Confining the equilibrium size of ¹A₁ in two electrons on three charges 2/3 (isosceles triangle with apex angle 30°)

Two electrons move in the continuum around fixed point charges: X(1) and X(3) are each a distance R from X(2), at an angle of 30°. In atomic units Ĥ = h₁ + h₂ + 1/r₁₂ + C/R, with h = −∇²/2 − (2/3)/r_X(1) − (2/3)/r_X(2) − (2/3)/r_X(3). Here C/R is the centres' exact repulsion, so C is (4/9)/0.518 + 2·(4/9)/1 ≈ 1.747. The point group is C2v, with X(1) at (0, 0.26, −0.32)R, X(2) at (0, 0, 0.64)R and X(3) at (0, −0.26, −0.32)R. E(R) is the lowest level in ¹A₁ (totally symmetric). Where is its minimum, with the shape held fixed?

Bounds are rounded outwards (lower ones down, upper ones up), C is rounded down in the bound for small R, and each chord's constant term comes from its rounded slope. Gaps and percentages come from the printed numbers, and the gaps are rounded up.

At each size, h is replaced by certified lower bounds on its levels, and 1/r₁₂ by the smaller (Q r₁₂ Q)⁻¹ on a set Q of orbital pairs. That is Bazley's lower bound on E, and it also gives a ρ below the next level. A normalized ψ of K correlated Gaussians gives the upper bound λ, with residual r = (Ĥ − λ)ψ. For a shift c that makes Ĥ + c positive, (Ĥ − E)(Ĥ − ρ)/(Ĥ + c) ≥ 0. This weighted form of Temple's inequality puts E within the gap μ(ρ + c)/(ρ − λ) of λ, for a certified μ ≥ ⟨r|(Ĥ + c)⁻¹|r⟩, rounded up far enough to cover the rounding of λ. An uncertified scan with a small basis locates the well and guides the choice of sizes. At R = 2.4, where ρ = −0.425 and c = 2.282:

K | λ | weighted gap
8 | −0.7199 | 0.0108·1.857/0.2949 ≤ 0.0681
16 | −0.7233 | 0.00203·1.857/0.2983 ≤ 0.0127
32 | −0.72404 | 0.000361·1.857/0.29904 ≤ 0.00225
64 | −0.724172 | 3.52×10⁻⁵·1.857/0.299172 ≤ 0.000219
128 | −0.7241836 | 4.03×10⁻⁶·1.857/0.2991836 ≤ 0.0000251
256 | −0.72418484 | 4.63×10⁻⁷·1.857/0.29918484 ≤ 0.00000288

The well's lowest upper bound is U = −0.72418484, at R = 2.4. Other sizes, each with its own c, can do with fewer Gaussians where they lie well above that:

R | Bazley | ρ | K | λ | weighted gap | best lower bound L | seconds
0.6 | 0.4562 | 1.067 | 8 | 0.4920 | 0.0110·4.755/0.5750 ≤ 0.0910 | 0.4562 | 4.7
1.4 | −0.6319 | −0.192 | 16 | −0.6081 | 0.00184·2.76/0.4161 ≤ 0.0123 | −0.6204 | 5.3
2.05 | −0.7324 | −0.380 | 64 | −0.716319 | 3.05×10⁻⁵·2.288/0.336319 ≤ 0.000208 | −0.716527 | 8.0
2.3 | −0.7387 | −0.412 | 128 | −0.7236514 | 3.50×10⁻⁶·1.899/0.3116514 ≤ 0.0000214 | −0.7236728 | 17
2.372 | −0.7388 | −0.422 | 256 | −0.72414547 | 4.37×10⁻⁷·1.872/0.30214547 ≤ 0.00000271 | −0.72414818 | 53
2.39 | −0.7389 | −0.424 | 256 | −0.72417997 | 5.09×10⁻⁷·1.855/0.30017997 ≤ 0.00000315 | −0.72418312 | 54
2.4 | −0.7384 | −0.425 | 256 | −0.72418484 | 4.63×10⁻⁷·1.857/0.29918484 ≤ 0.00000288 | −0.72418772 | 60
2.41 | −0.7387 | −0.426 | 256 | −0.72417972 | 5.08×10⁻⁷·1.859/0.29817972 ≤ 0.00000317 | −0.72418289 | 62
2.43 | −0.7385 | −0.429 | 256 | −0.72414043 | 4.75×10⁻⁷·1.842/0.29514043 ≤ 0.00000297 | −0.72414340 | 65
2.51 | −0.7374 | −0.439 | 128 | −0.7236214 | 4.17×10⁻⁶·1.795/0.2846214 ≤ 0.0000263 | −0.7236477 | 19
2.8 | −0.7298 | −0.466 | 64 | −0.717975 | 3.86×10⁻⁵·1.68/0.251975 ≤ 0.000258 | −0.718233 | 10
4 | −0.6781 | −0.525 | 32 | −0.67025 | 0.000376·1.369/0.14525 ≤ 0.00355 | −0.67380 | 8.2
8.5 | −0.5461 | −0.502 | 8 | −0.5424 | 0.00330·1.103/0.0404 ≤ 0.0901 | −0.5461 | 5.8
18 | −0.4892 | −0.464 | 8 | −0.457 | no bound | −0.4892 | 6.1

Scaling lengths by R turns R²Ĥ into a kinetic energy plus R times a fixed potential, so R²E is concave and lies above its chords. Between sizes a and b, R²(E − U) is therefore at least its own chord less |U|(R − a)(b − R). Give each size with L > U the reach w = R√((L − U)/|U|), rounded down. By Cauchy–Schwarz, E stays above U between two sizes whose reaches add up to more than the step between them:

R | L − U | w | w + next w, against the step
0.6 | 1.18038484 | 0.766 | 1.295 > 0.8
1.4 | 0.10378484 | 0.529 | 0.739 > 0.65
2.05 | 0.00765784 | 0.21 | 0.2711 > 0.25
2.3 | 0.00051204 | 0.0611 | 0.0779 > 0.072
2.372 | 0.00003666 | 0.0168 | 0.02048 > 0.018
2.39 | 0.00000172 | 0.00368 | —
2.4 | −0.00000288 | no reach | —
2.41 | 0.00000195 | 0.00395 | 0.02225 > 0.02
2.43 | 0.00004144 | 0.0183 | 0.0866 > 0.08
2.51 | 0.00053714 | 0.0683 | 0.3213 > 0.29
2.8 | 0.00595184 | 0.253 | 1.303 > 1.2
4 | 0.05038484 | 1.05 | 5.26 > 4.5
8.5 | 0.17808484 | 4.21 | 14.41 > 9.5
18 | 0.23498484 | 10.2 | —

For small R, uniting the centres and dropping the electrons' repulsion (1s², charge 2) gives E ≥ −4 + 1.7474/R, which is at least −0.51 up to R = 0.5. Its reach there is 0.271, and 1.037 > 0.1 joins it to R = 0.6. For large R, the lowest level of h is above −0.3358 at R = 18 and never falls on stretching (Lieb and Simon), so from there on E ≥ −0.6716 > U. Over all R, then, E is lowest between R = 2.39 and 2.41 (±0.42%). The chords there, rounded down to R²E ≥ 4.16024693 − 3.47148675R and 4.18196904 − 3.48053763R, keep E above −0.7241890 and −0.7241889, so that minimum is in [−0.7241890, −0.72418484]. The minimum is between 0.27974039 and 0.2797446 below separated centres with one 1s electron on a charge 2/3 and one 1s electron on another charge 2/3 (−2/9 − 2/9 = −4/9), a depth known to ±0.00075%. Other ways of breaking up, or of changing shape, may lie lower. Bazley's bounds alone first exceed U at R = 1.4 and 4, going outwards.